Two electrons in an elliptic quantum dot

Two electrons in a trap with frequencies 1 and 2.5 have the relative Hamiltonian H = p² + ¼[x² + 6.25y²] + λ/r on ℝ², in oscillator units, with λ = 4. E₁ ≤ E₂ ≤ … are its singlet levels that are even in x and even in y.

Bounds, including ρ, are rounded outwards (lower ones down, upper ones up). Gaps come from the printed numbers.

At λ = 0, the levels (i + ½) + 2.5(j + ½), with i even and j even, begin with 1.75 at (0, 0), 3.75 at (2, 0), 5.75 at (4, 0), 6.75 at (0, 2), 7.75 at (6, 0) and 8.75 at (2, 2). The tangent 4/r ≥ 6/2.05 − 2r²/2.05³ takes 0.9286 off each squared trap frequency, leaving modes 0.2672 and 2.3068. So E₁ ≥ 4.213 from 2.9268 + 0.5 × 0.2672 + 0.5 × 2.3068 and E₂ ≥ 4.748 from 2.9268 + 2.5 × 0.2672 + 0.5 × 2.3068.

Trial functions are rᵏ cos lθ exp(−0.4r²), with θ the angle from the x axis and |l| ≤ k ≤ D, where the two lowest powers of l = 0 enter only as 1 + λr to keep ⟨H²⟩ finite. H sends rᵏ to (l² − k²)rᵏ⁻² + λrᵏ⁻¹ + (1.6k + 1.6)rᵏ + (0.9225 − 1.3125 cos²θ)rᵏ⁺², and between l = 0, 2 and 4, cos²θ has diagonal 1/2, 1/2, 1/2 and couplings √(1/8) and 1/4.

Levels rise with λ, and if Eₙ₊₁ ≥ ρ, a state with mean η < ρ and variance σ² proves Eₙ ≥ η − σ²/(ρ − η). So start from E₆ ≥ 8.75, and raise λ while the Ritz value of E₅ (D = 28) stays under that.
λ | Ritz values just below η | η − σ²/(ρ − η) | from here on
1.7 | 3.59, 5.11, 6.77, 8.08 | 8.7089 − (9.0×10⁻⁹)/(8.75 − 8.7089) | E₅ ≥ 8.708
2.7 | 4.27, 5.80, 7.34 | 8.6587 − (2.9×10⁻⁹)/(8.708 − 8.6587) | E₄ ≥ 8.658

At λ = 4, take ρ = 8.658. On the lowest three Ritz vectors, each negative eigenvalue μ of H − ρ against (H − ρ)² gives one of Lehmann's lower bounds ρ + 1/μ, from E₃ down. E₁'s gap is relative to its Coulomb shift 3.25.
D | functions | E₃ | E₂ | E₁ | σ² for E₁ | gap | time
4 | 8 | [6.55, 9.16] | [4.96, 7.06] | ≤ 5.066 | 0.36 | – | 10 ms
6 | 15 | [6.73, 8.46] | [5.00, 6.71] | [0.009, 5.006] | 0.076 | 154% | 10 ms
8 | 24 | [6.93, 8.18] | [6.23, 6.61] | [4.9921, 4.9978] | 0.011 | 0.18% | 20 ms
12 | 48 | [7.991, 8.069] | [6.5877, 6.5900] | [4.996761, 4.996797] | 0.00013 | 0.0011% | 30 ms
16 | 80 | [8.0637, 8.0654] | [6.589685, 6.589712] | [4.99678935, 4.99678963] | 9.6×10⁻⁷ | 8.6×10⁻⁶% | 40 ms
24 | 168 | [8.06533490, 8.06533509] | [6.589709323, 6.589709326] | [4.996789581, 4.996789582] | 3.1×10⁻¹¹ | 3.1×10⁻⁸% | 0.11 s
Neither 3.75 nor 4.748 could have served as Temple's ρ for E₁. E₁'s trial state has weights 0.5768, 0.3659, 0.0515, 0.0053, 0.0005 in l = 0, 2, 4, 6, 8, and under 0.0001 in each other l.